Ground state of 24 particles with the logarithmic repulsion −ln r on an open cylinder

24 identical classical particles lie on the cylinder ρ = 1, 0 ≤ z ≤ 1 (ρ is the distance from the z axis). Each of the 276 pairs adds v = −ln r, with r the straight-line distance. Enclose the lowest energy E₀ over all configurations.

Bounds, including the cost of any other n, are rounded outwards (lower ones down, upper ones up). Gaps come from the printed bounds.

The tangent in r² at r = 1.62 gives v ≥ 0.017573 − 0.19052r² (rounded outwards). All points lie in a ball of squared radius 1.25, so Σ_pairs r² ≤ 720, and E₀ ≥ −132.4. A regular 24-gon at ρ = 1 has the distances 0.261, 0.518, 0.765, 1, 1.218, 1.414, 1.587, 1.732, 1.848, 1.932, 1.983, 2. Unrounded, they give v = 1.343, 0.6585, 0.2674, 0, −0.1968, −0.3466, −0.4617, −0.5493, −0.6140, −0.6585, −0.6846, −0.6931, so E₀ ≤ −38.1.

The best of 600 numerical descents (point group D12d), with its particles grouped by place on the meridian, and with distances and energies from the unrounded positions:
particles | ρ | z | azimuths φ (°) | nearest r | Σv within
12 | 1 | 0 | 0 30 60 90 120 150 180 210 240 270 300 330 | 0.518 | −14.9094
12 | 1 | 1 | 15 45 75 105 135 165 195 225 255 285 315 345 | 0.518 | −14.9094
Pairs between rows add −69.2946. The total, verified and rounded up, gives E₀ ≤ −99.1134.

Let K(x, x′) = Σ_m K_m(s, s′) cos m(φ − φ′), s being the place on the meridian. If each K_m is a positive semidefinite form in a few functions of s, then Σ_ij K, with i = j included, is a sum of squares. Subtracting it and sharing the one-body terms among the pairs gives E₀ ≥ 276 min [v − 2K(x, x′) + W(x) + W(x′)] with W = −K(x, x)/23. With functions adapted to the trial configuration above, a semidefinite program picks K at sampled positions, and the minimum is then bounded rigorously on small cells that cover all positions. Its dual, the relaxed optimum, is a pair distribution that no configuration need have. The table gives its (uncertified) particle count and mean z in zones cut midway between the rows above. Gaps are relative to 24a|v′(a)| = 24.0, with a = 0.518 the median nearest distance.
functions for m = 0, 1, … | relaxed optimum | lower bound | gap | seconds
3 2 2 1 1 | 12 at ≈0, 12 at 1 | −107.41 | 35% | 5.4
4 3 3 2 2 2 | 12 at ≈0, 12 at 1 | −100.62 | 6.3% | 7.7
5 4 4 4 3 3 3 2 2 | 12 at ≈0, 12 at 1 | −99.233 | 0.50% | 8.7
7 6 5 5 5 5 5 4 4 4 3 3 2 | 12 at ≈0, 12 at 1 | −99.1165 | 0.013% | 11

A harmonic costs nothing on a thin ring where its own sum vanishes. On the trial's first row of 12, the unrounded angles give Σ_ij cos m(φ − φ′) = 0, 0, 0, 0, 0, 0, 0, 0, 0, 0, 0, 144 for m = 1 to 12. Most of the best kernel's gap of 0.0031 is lost in passing from sampled positions to whole cells.

The number n of particles with z < 0.5 is 12 in the trial and 12 in the best kernel's relaxed optimum. Once n is fixed, pairs with two, one or no particles there can have separate minima. For n = 12 a new kernel gives 66 × (−0.3674159) + 144 × (−0.3515119) + 66 × (−0.3674032) ≥ −99.1158. One more kernel is made for n = 0 to 11 together and one for n = 13 to 24 together (22 s in all), and each n takes the best bound from any kernel, the earlier ones included:
n | E, at least
0 to 9 | −96.9810
10 | −97.8143
11 | −98.6777
12 | −99.1158
13 | −98.6777
14 | −97.7881
15 to 24 | −96.8748
Every ground state thus has n = 12, and any other n costs at least 0.43 more. In all, −99.1158 ≤ E₀ ≤ −99.1134, a gap of 0.010% against the tangent's 139%.